Ground-state positivity for the transverse-field Ising model on an open chain of six sites

Each site has a spin ½ with Pauli matrices X, Y, Z, and a string is a product of these. Without a trial state, bound ⟨O⟩ from below in every ground state, for
  (a) H = 3Z₁Z₂ + Z₂Z₃ + Z₃Z₄ + Z₄Z₅ + 3Z₅Z₆ − 3X₁ − 2X₂ − 3X₃ − 3X₄ − 2X₅ − 3X₆
    O = X₁
  (b) H = 3Z₁Z₂ + Z₂Z₃ + 3Z₃Z₄ + Z₄Z₅ + 3Z₅Z₆ − 2X₁ − 2X₂ − 4X₃ − 4X₄ − 2X₅ − 2X₆
    O = −Z₅Z₆
  (c) H = Z₁Z₂ + Z₂Z₃ + 4Z₃Z₄ + Z₄Z₅ + Z₅Z₆ − 4X₁ − X₂ − X₃ − X₄ − X₅ − 4X₆
    O = X₂
  (d) H = Z₁Z₂ + Z₂Z₃ + 2Z₃Z₄ + Z₄Z₅ + Z₅Z₆ − X₁ − 4X₂ − X₃ − X₄ − 4X₅ − X₆
    O = −Z₅Z₆

Lower bounds are rounded down. Percentages come from the rounded numbers as printed.

(a) No operator A can lower a ground state's energy E₀, so ⟨A†[H, A]⟩ = ⟨A†(H − E₀)A⟩ ≥ 0. Write Re for the Hermitian part. A commutator with H has mean 0 in any eigenstate. Take
  A₁ = 4Y₁ + 8iZ₁ − iX₁Z₂
    [H, A₁] = −24iX₁Z₂ − 42Y₁ − 24iZ₁ + 4X₁Y₂
    Re(A₁†[H, A₁]) = −336 − 54Z₁Z₂ + 432X₁ + 4X₂ + 32Y₁Y₂
  i[H, Y₁Z₂]/2 = 3X₁ + 3Z₁Z₂ − 2Y₁Y₂, whose mean is 0
Let W = Re(A₁†[H, A₁]) + 16(i[H, Y₁Z₂]/2), and compare it with O term by term:
operator | coefficient in W | in 480·O
X₁ | 432 + 16·3 = 480 | 480
Z₁Z₂ | −54 + 16·3 = −6 | 0
X₂ | 4 | 0
Y₁Y₂ | 32 + 16·(−2) = 0 | 0
1 | −336 | 0
So 480·O = W + 336 + 6Z₁Z₂ − 4X₂. As ⟨W⟩ ≥ 0 and no string's mean exceeds 1 in size, ⟨O⟩ ≥ (336 − 6 − 4)/480 = 163/240 ≥ 0.6791.

Numerically (uncertified) the mean is 0.854, of which the bound proves 80%.

(b) Squares have nonnegative means in any state. Take
  A₁ = 5X₆ − 3iZ₅Y₆
    [H, A₁] = 30iZ₅Y₆ − 18X₆ + 12Y₅Y₆ − 12Z₅Z₆
    Re(A₁†[H, A₁]) = −180 − 204Z₅Z₆ + 36X₅ + 36X₆
  A₂ = 3 − 2X₅ − X₆ + 2iY₅Z₆
    A₂†A₂ = 18 − 12X₅ − 6X₆ + 4X₅X₆ + 8Z₅Z₆ − 4Y₅Y₆
  i[H, Z₅Y₆]/2 = 3X₆ − 2Y₅Y₆ + 2Z₅Z₆, whose mean is 0
Let W = Re(A₁†[H, A₁]) + 3A₂†A₂ − 6(i[H, Z₅Y₆]/2):
operator | in W | in 192·O
Z₅Z₆ | −204 + 3·8 − 6·2 = −192 | −192
X₅ | 36 + 3·(−12) = 0 | 0
X₆ | 36 + 3·(−6) − 6·3 = 0 | 0
X₅X₆ | 3·4 = 12 | 0
Y₅Y₆ | 3·(−4) − 6·(−2) = 0 | 0
1 | −180 + 3·18 = −126 | 0
So 192·O = W + 126 − 12X₅X₆. Thus ⟨O⟩ ≥ (126 − 12)/192 = 19/32 ≥ 0.5937.

Numerically the mean is 0.606, of which the bound proves 98%.

(c) Take
  A₁ = 2Z₂ − iY₂
    [H, A₁] = −2Z₁X₂ − 2X₂Z₃ + 4iY₂ − 2Z₂
    Re(A₁†[H, A₁]) = −8 − 2Z₁Z₂ − 2Z₂Z₃ + 10X₂
  A₂ = 9Y₂ + 4iZ₂ + 4iZ₁X₂ + 4iX₂Z₃
    A₂†A₂ = 129 − 72X₂ + 72Z₁Z₂ + 72Z₂Z₃ + 32Z₁Z₃
Let W = 36Re(A₁†[H, A₁]) + A₂†A₂:
operator | in W | in 288·O
X₂ | 36·10 − 72 = 288 | 288
Z₁Z₂ | 36·(−2) + 72 = 0 | 0
Z₂Z₃ | 36·(−2) + 72 = 0 | 0
Z₁Z₃ | 32 | 0
1 | 36·(−8) + 129 = −159 | 0
So 288·O = W + 159 − 32Z₁Z₃. Thus ⟨O⟩ ≥ (159 − 32)/288 = 127/288 ≥ 0.4409.

Numerically the mean is 0.748, of which the bound proves 59%.

(d) Take
  A₁ = 6X₆ − iZ₅Y₆
    [H, A₁] = 12iZ₅Y₆ − 2X₆ + 8Y₅Y₆ − 2Z₅Z₆
    Re(A₁†[H, A₁]) = −24 − 74Z₅Z₆ + 8X₅ + 2X₆
Let W = 13Re(A₁†[H, A₁]):
operator | in W | in 962·O
Z₅Z₆ | 13·(−74) = −962 | −962
X₅ | 13·8 = 104 | 0
X₆ | 13·2 = 26 | 0
1 | 13·(−24) = −312 | 0
So 962·O = W + 312 − 104X₅ − 26X₆. Thus ⟨O⟩ ≥ (312 − 104 − 26)/962 = 7/37 ≥ 0.1891.

Numerically the mean is 0.218, of which the bound proves 87%.